Is there a gap in a qubit chain with the moves 0011 ↔ 1100, 0101 ↔ 0110 and 1001 ↔ 1010?

Each site of an infinite chain has the states |0⟩, |1⟩, and H = Σhᵢ, where hᵢ acts on 4 consecutive sites as P₁ + P₂ + P₃ + 2P₄, with orthogonal projectors on
P₁: 2|0011⟩ − |1100⟩
P₂: |0101⟩ − |0110⟩
P₃: 2|1001⟩ − |1010⟩
P₄: the span of |0100⟩, |1110⟩, |1111⟩
Bound Δ, the infimum of the positive spectrum over all finite defects and domain walls between zero-energy states.

All bounds are rounded outwards (lower ones down, upper ones up). The percentage width comes from the printed bounds, as does the percentage after “at least”, which is rounded down.

The moves conserve the count N(1). Up to period 3, the repeating pattern on which no term acts is 0.

Upper bounds. H maps a finite defect in such patterns only to other shapes and positions of it, and any positive level among these is at least Δ (z is the Bloch phase per step, tried at ±1). A search of hundreds of defects for low levels gave these examples:
- …000 1 000… cannot move. On it H = 2.
- …000 11 000…, …000 101 000… and …000 1001 000… form a closed class, which travels in steps of 2. On it 10H = [[15−4z−4z⁻¹,−5,0], [−5,27,−4], [0,−4,48]]. At z = 1 the lowest level is at most 0.579933, a root of 25x³ − 205x² + 445x − 194.

On 5 sites, h₁+h₂ splits the strings on which it acts into connected classes. Those with the lowest nonzero levels are:
00011 01001 01010 01100: [[8,0,0,−4], [0,28,−4,0], [0,−4,7,−5], [−4,0,−5,7]]/10, characteristic polynomial 25x⁴ − 125x³ + 180x² − 80x + 4, eigenvalues 0.0570, 0.730, 1.33, 2.88
00101 00110 11000: [[5,−5,0], [−5,13,−4], [0,−4,2]]/10, characteristic polynomial x(5x² − 10x + 3), eigenvalues 0, (5 − √10)/5, (5 + √10)/5
00111 11001 11010: [[4,−2,0], [−2,5,−2], [0,−2,1]]/5, eigenvalues 0, 3/5, 7/5
10010 10100: [[4,−2], [−2,11]]/5, characteristic polynomial 5x² − 15x + 8, eigenvalues (15 − √65)/10, (15 + √65)/10
10011 10101 10110 11100: [[16,−4,0,−4], [−4,7,−5,0], [0,−5,5,0], [−4,0,0,22]]/10, characteristic polynomial 50x⁴ − 250x³ + 393x² − 199x + 8, eigenvalues 0.0439, 0.950, 1.58, 2.42

On 7 sites, h₁+h₂+h₃+h₄ has these lowest classes:
0000101 0000110 0010010 0010100 0011000 1100000: [[5,−5,0,0,0,0], [−5,13,0,0,−4,0], [0,0,28,−4,0,0], [0,0,−4,27,−5,0], [0,−4,0,−5,15,−4], [0,0,0,0,−4,2]]/10, characteristic polynomial 125x⁶ − 1125x⁵ + 3730x⁴ − 5555x³ + 3552x² − 717x + 30, eigenvalues 0.0561, 0.252, 1.17, 1.79, …
the 11 strings connected to 0000111: eigenvalues 0.0124, 0.119, 0.413, 0.728, …
the 11 strings connected to 0010111: eigenvalues 0.0831, 0.250, 0.775, 1.10, …
0011111 1100111 1101011 1101101 1111001 1111010: [[48,−4,0,0,0,0], [−4,18,−4,0,−4,0], [0,−4,7,−5,0,0], [0,0,−5,5,0,0], [0,−4,0,0,50,−4], [0,0,0,0,−4,42]]/10, eigenvalues 0.0497, 0.990, 1.86, 4.04, …
the 11 strings connected to 1000011: eigenvalues 0.171, 0.549, 0.662, 1.15, …
the 13 strings connected to 1000111: eigenvalues 0.0952, 0.662, 0.828, 1.14, …
1001111 1010111 1011011 1110011 1110101 1110110 1111100: [[36,−4,0,−4,0,0,0], [−4,7,−5,0,0,0,0], [0,−5,5,0,0,0,0], [−4,0,0,38,−4,0,−4], [0,0,0,−4,27,−5,0], [0,0,0,0,−5,25,0], [0,0,0,−4,0,0,62]]/10, eigenvalues 0.0711, 1.07, 2.05, 2.96, …

Lower bounds. Let εₘ be the least nonzero level of m consecutive terms with open ends. Terms more than 3 apart commute, so their products are ≥ 0, and ‖h‖ ≤ 2. Squaring the block and adding its translates, as Knabe did, then gives Δ ≥ (mεₘ − 3² × 2)/(m − 3), which no length below makes positive. More flexibly, a semidefinite program makes Σᵢⱼhᵢhⱼ/(m − |i − j|) − γΣhᵢ/m + Y⊗1 − 1⊗Y ≥ 0 on the block, where Y acts on the excited states of m − 1 terms, within each class of strings that they connect. Over all translates Y cancels and only distant products are missing, so H² ≥ γH and Δ ≥ γ.
m | largest matrix | εₘ ≥ | in the class of | unknowns in Y | γ | seconds
4 | 13 | 0.0124 | 0000111 | 142 | fails (≈ −0.28) | 0.06
5 | 24 | 0.0580 | 00001011 | 572 | 0.423 | 0.4
6 | 46 | 0.0606 | 000000111 | 2099 | 0.579932 | 2
7 | 86 | 0.0659 | 0000001011 | – | not run | 0.09
8 | 166 | 0.0663 | 00000000111 | – | not run | 0.2

What mattered at m = 5. Each version of that inequality is limited by a worst block state (uncertified), whose products at distance 0, 1, … add up to about the best γ, in units of its energy. With Y = 0 it has 1, 71, 10, <1, 18% of its energy on successive terms, whereas Y forces equal shares.
version | % of its energy in the leading parts of h | products by distance | γ
Y = 0 | P₃: 71, P₄: 19, P₁: 7, P₂: 3 | 1.189, −0.601, 0.470, −2.269, 0.191 | none
no products beyond distance 3 | P₂: 45, P₃: 23, P₄: 18, P₁: 14 | 1.184, −0.202, 0.056, −0.803 | 0.235
full | P₂: 47, P₃: 24, P₄: 18, P₁: 11 | 1.178, −0.156, 0.041, −0.759, 0.120 | 0.423

So 0.579932 ≤ Δ ≤ 0.579933, a width of under 0.001% of the upper bound. The level ε₈ ≤ 0.0664, with 29, 48, 4, 17, <1, 1, 1, <1% of its energy on successive terms, lies at least 88% below Δ: the ends put it inside the bulk gap.